Temple's bound for an excited level of Li₂He₂H₃¹²⁺ as a piece of the face-centred cubic lattice

Nuclei 1–7, of charges 1, 1, 1, 3, 3, 2, 2, are fixed at (0,1,0), (0,1,2), (0,2,1), (1,0,0), (1,0,2), (1,1,1) and (2,2,1), in units of 1/√2. An electron in ℝ³, at distances r₁, …, r₇ from them, has H = −½Δ − 1/r₁ − 1/r₂ − 1/r₃ − 3/r₄ − 3/r₅ − 2/r₆ − 2/r₇ in atomic units. We enclose the lowest level E that transforms like z under Cs, about the centroid, from a trial function's mean ⟨H⟩ and variance σ².

Bounds are rounded outwards (lower ones down, upper ones up), and gaps come from the printed numbers. Each basis's ⟨H⟩ and Eckart's numerator are rounded up, and ρ and Eckart's denominator down.

The point group Cs makes the sites within {1,2} and {4,5} equivalent. The distances, which the sums use unrounded, are
site | to 1 | to 2 | to 3 | to 4 | to 5 | to 6 | to 7 | others' charge/distance, summed
1 | 0 | 1.41 | 1 | 1 | 1.73 | 1 | 1.73 | 9.59
3 | 1 | 1 | 0 | 1.73 | 1.73 | 1 | 1.41 | 8.88
4 | 1 | 1.73 | 1.73 | 0 | 1.41 | 1 | 1.73 | 7.43
6 | 1 | 1 | 1 | 1 | 1 | 0 | 1 | 11.0
7 | 1.73 | 1.73 | 1.41 | 1.73 | 1.73 | 1 | 0 | 7.33

All trial functions below have E's symmetry. If ρ is at most the next level of that symmetry, then ⟨(H−E)(H−ρ)⟩ ≥ 0, so E ≥ ⟨H⟩ − σ²/(ρ − ⟨H⟩) once ⟨H⟩ < ρ. Birman–Schwinger with N Sturmian shells on each of the 7 sites and a bounded tail certifies these floors under the first three such levels:
N | lowest | second | third | time
2 | −20.1 | −12.9 | −11.9 | 20 ms
4 | −13.3 | −8.69 | −7.31 | 20 ms
6 | −12.1 | −8.13 | −6.95 | 70 ms
8 | −11.9 | −8.02 | −6.92 | 0.4 s
10 | −11.75 | −7.981 | −6.912 | 2.1 s
So take ρ = −7.99.

As a first trial function u, add up
e^(−5rᵢ²) for i = 1, and its negative for i = 2;
2e^(−rᵢ²) + 10e^(−5rᵢ²) + 6e^(−30rᵢ²) for i = 4, and its negative for i = 5.
With T = −½Δ and V = T − H, normalized u has ⟨T⟩ = 6.17, ⟨V⟩ = 17.51, ‖Tu‖² = 104.7, 2⟨Tu,Vu⟩ = 346.6 and ⟨V²⟩ = 396.5. So ⟨H⟩ is in [−11.35, −11.34] and σ² = ‖Hu‖² − ⟨H⟩² ≈ 104.7 − 346.6 + 396.5 − 128.7, from unrounded integrals, is at most 25.9, which gives E ≥ −11.35 − 25.9/3.35 ≥ −19.1.

Now give each site Gaussians with exponents 0.1×2.5ʲ, j = 0–32 for s, 0–16 for p, 0–7 for d and 2–5 for f, and keep their combinations of that symmetry; the interval integrals take 22 s. Temple uses the Ritz vector, and Lehmann's bound is Temple's maximized over the basis, which grows in j or in angular momentum, whichever gives the smaller σ². The split is the percentage of σ² within 0.04 of a site, from 0.04 to 0.4, and beyond 0.4 (uncertified).
basis | size | ⟨H⟩ | σ² ≤ | split | Temple | Lehmann | its gap/(−E)
s, j≤4 | 10 | −11.07 | 27.4 | 40/51/9 | −20.0 | −16.6 | 47%
s, j≤7 | 16 | −11.47 | 18.0 | 83/12/5 | −16.7 | −14.8 | 29%
s, j≤11 | 24 | −11.48 | 4.54 | 73/9/18 | −12.8 | −12.7 | 10%
s, j≤16 | 34 | −11.486 | 1.56 | 22/25/53 | −11.94 | −11.89 | 3.5%
sp, j≤16 | 187 | −11.6558 | 0.405 | 79/8/13 | −11.767 | −11.745 | 0.77%
sp, j≤21 | 197 | −11.6558 | 0.125 | 32/24/44 | −11.690 | −11.683 | 0.23%
spd, j≤21 | 325 | −11.65911 | 0.0352 | 93/2/5 | −11.6688 | −11.6682 | 0.078%
spd, j≤26 | 335 | −11.65911 | 0.00583 | 58/14/28 | −11.6607 | −11.6606 | 0.013%
spd, j≤32 | 347 | −11.659114 | 0.00278 | 12/29/59 | −11.65988 | −11.65973 | 0.0053%
spdf, j≤32 | 439 | −11.659159 | 0.000626 | 35/22/43 | −11.65933 | −11.65932 | 0.0014%
In the last row Temple's bound is 0.000626/3.67 ≈ 0.00017 under ⟨H⟩, and beats the Sturmian floor −11.75.

Raising the top exponent from 2.3×10⁷ to 2.2×10⁹ divides σ² by 6.0 and lifts Temple's bound by 0.0081, while the unrounded ⟨H⟩ moves by less than 10⁻⁹. A missing cusp costs variance in proportion to (charge × ψ)² at the site. The best ψ has |ψ| = 0.24 at {1,2}, |ψ| < 0.0001 at {3}, |ψ| = 2.2 at {4,5}, |ψ| < 0.0001 at {6} and |ψ| < 0.0001 at {7}, which, counting every site, predicts shares of <1%, <1%, 100%, <1% and <1%; within 0.04 of the sites, the row spd, j≤21 has <1%, <1%, 100%, <1% and <1%. In the row s, j≤4, Lehmann's vector cuts Temple's error, measured from −11.659159, 1.7-fold although only 66% of it is the wanted state; 15% is the last row's second Ritz state, at −7.94.

Leaving out some of the 439 functions moves the two unrounded bounds as follows:
left out | ⟨H⟩ rises by | Lehmann falls by
j>11 | 4.9×10⁻⁵ | 0.22
exponents up to 0.25 | 1.7×10⁻⁷ | 1.4×10⁻⁶
p | 0.0036 | 0.023
d | 0.0022 | 0.012
f | 4.5×10⁻⁵ | 0.00042
those on {1,2} | 0.0020 | 0.0046
those on {3} | 3.0×10⁻⁶ | 3.2×10⁻⁵
those on {4,5} | 0.68 | 0.60
those on {6} | 0.0011 | 0.0079
those on {7} | 1.3×10⁻⁵ | 9.6×10⁻⁵

The second level's floor from N = 2, −12.9, is under E itself and can't serve as ρ. With ρ = −8.69 from N = 4, Temple's last gap would be 0.00021 in place of 0.00017. Lehmann's method with two levels under ρ = −6.92 gives E ≥ −11.65928. Its floor for the second level of this symmetry, with the second Ritz value, puts that level in [−7.94396, −7.94348], which is [3.71519, 3.71580] above E. By Eckart's inequality, at most (⟨H⟩ − E)/(ρ − E) ≤ 0.00013/3.66 ≤ 3.6×10⁻⁵ of the last Ritz vector's squared norm lies outside the true state. Altogether −11.65928 ≤ E ≤ −11.659159.